Rydberg blockade on a king's graph with vacancies (26 atoms), at detuning Δ = −1

26 atoms sit on a square grid of spacing 1 (dots are empty):
  1  2  .  3  .  .
  4  5  6  7  8  .
  9 10  . 11 12 13
 14  . 15 16  .  .
 17 18 19 20 21  .
 22 23  . 24 25 26
A radius of 1.6 blockades 60 pairs. No such pair may be doubly excited. In units of half the Rabi frequency, H = −Σ σˣᵢ − Δk on the allowed configurations, where k counts excited atoms and Δ = −1. Bound the lowest energy E₀.

Bounds, including those on Hψ/ψ, ⟨k⟩ and the cliques' levels, are rounded outwards (lower ones down, upper ones up). Widths come from the printed bounds.

Keeping the blockade only inside the cliques {1,2,4,5}, {3,6,7}, {8,12,13}, {9,10,14}, {11,15,16}, {17,18,22,23}, {19,20,24}, {21,25,26} enlarges the space, which can only lower the energy. Each clique is then a superatom whose drive grows as √size, with lowest level −(−1 + √(1 + 4×4))/2 > −1.562 and −(−1 + √(1 + 4×3))/2 > −1.303, so E₀ ≥ −2×1.562 − 6×1.303 = −10.942.

Off-diagonal elements are ≤ 0, so E₀ ≥ min Hψ/ψ for any ψ > 0 (Barta). The N(k) configurations with k excitations leave at most F(k) atoms free to be excited. Take ψ = 0.43ᵏ. Then Hψ/ψ (last column) is lowest for an excited set that leaves the most free:
k | N | such a set | its free atoms | F | −k/0.43 + k − 0.43F ≥
0 | 1 | {} | {1…26} | 26 | −11.18
1 | 26 | {13} | {1…7,9,10,11,14…26} | 23 | −11.22
2 | 265 | {3,13} | {1,2,4,5,9,10,11,14…26} | 20 | −11.26
3 | 1359 | {3,11,13} | {1,2,4,5,9,10,14,17…26} | 17 | −11.29
4 | 3751 | {3,11,13,26} | {1,2,4,5,9,10,14,17,18,19,20,22,23,24} | 14 | −11.33
5 | 5578 | {3,11,13,20,26} | {1,2,4,5,9,10,14,17,18,22,23} | 11 | −11.36
6 | 4338 | {1,3,9,11,13,26} | {17,18,19,20,22,23,24} | 7 | −10.97
7 | 1605 | {1,3,9,11,13,20,26} | {17,18,22,23} | 4 | −11
8 | 211 | {1,3,9,11,13,17,19,21} | {} | 0 | −10.61
So this ψ gives E₀ ≥ −11.36. From above, ψ = 0.4ᵏ weights the rows by N×0.16ᵏ, mostly k = 0 (4.8%), k = 1 (20.2%), k = 2 (32.9%), k = 3 (27.0%), k = 4 (11.9%) and k = 5 (2.8%). The unrounded weights give ⟨k⟩ ≥ 2.309, so E₀ ≤ −(−1 + 2/0.4)⟨k⟩ ≤ −9.23.

Now let ψ be any function of k. Barta gives E₀ ≥ −11.28 if every ratio r(k) = ψ(k+1)/ψ(k) has F(k)r(k) ≤ 11.28 + k − k/r(k−1). Rounding each down:
  r(0) = 11.28/26 → 0.433
  r(1) = (11.28 + 1 − 1/0.433)/23 → 0.433
  r(2) = (11.28 + 2 − 2/0.433)/20 → 0.433
  r(3) = (11.28 + 3 − 3/0.433)/17 → 0.432
  r(4) = (11.28 + 4 − 4/0.432)/14 → 0.43
  r(5) = (11.28 + 5 − 5/0.43)/11 → 0.422
  r(6) = (11.28 + 6 − 6/0.422)/7 → 0.437
  r(7) = (11.28 + 7 − 7/0.437)/4 → 0.565
and finally 11.28 + 8 − 8/0.565 ≈ 5.1 ≥ 0. This is a tridiagonal eigenproblem with squared off-diagonals (k+1)F(k) = 26, 46, 60, 68, 70, 66, 49, 32. Rayleigh's upper bound replaces F(k) by its mean (k+1)N(k+1)/N(k), giving 26, 2²×265/26 ≈ 40.8, 3²×1359/265 ≈ 46.2, 4²×3751/1359 ≈ 44.2, 5²×5578/3751 ≈ 37.2, 6²×4338/5578 ≈ 28.0, 7²×1605/4338 ≈ 18.1, 8²×211/1605 ≈ 8.41.

Barta's and Rayleigh's bounds, each optimized separately, with parameters counted after symmetry and widths relative to the 9.3911 that driving provably gains:
  ψ(k), from the two tridiagonal eigenvalues (8 parameters): [−11.2706, −9.2667], 21%
  a factor per excited atom (26 parameters, 0.2 s): [−10.6748, −9.3729], 14%
  × a function of k (33 parameters, 0.5 s): [−10.2647, −9.3758], 9.5%
  × a factor per free atom (55 parameters, 5 s): [−9.4905, −9.3905], 1.1%
  eigenvector (all 17,134 configurations): [−9.3912, −9.3911]

Eigenvectors also give E₀ ≥ −8.85 at Δ = −1.25 and −9.9849 at −0.75. By concavity in Δ, the ground state's ⟨k⟩ lies between 4(9.3911 − 8.85) = 2.1644 and 4(9.9849 − 9.3911) = 2.3752.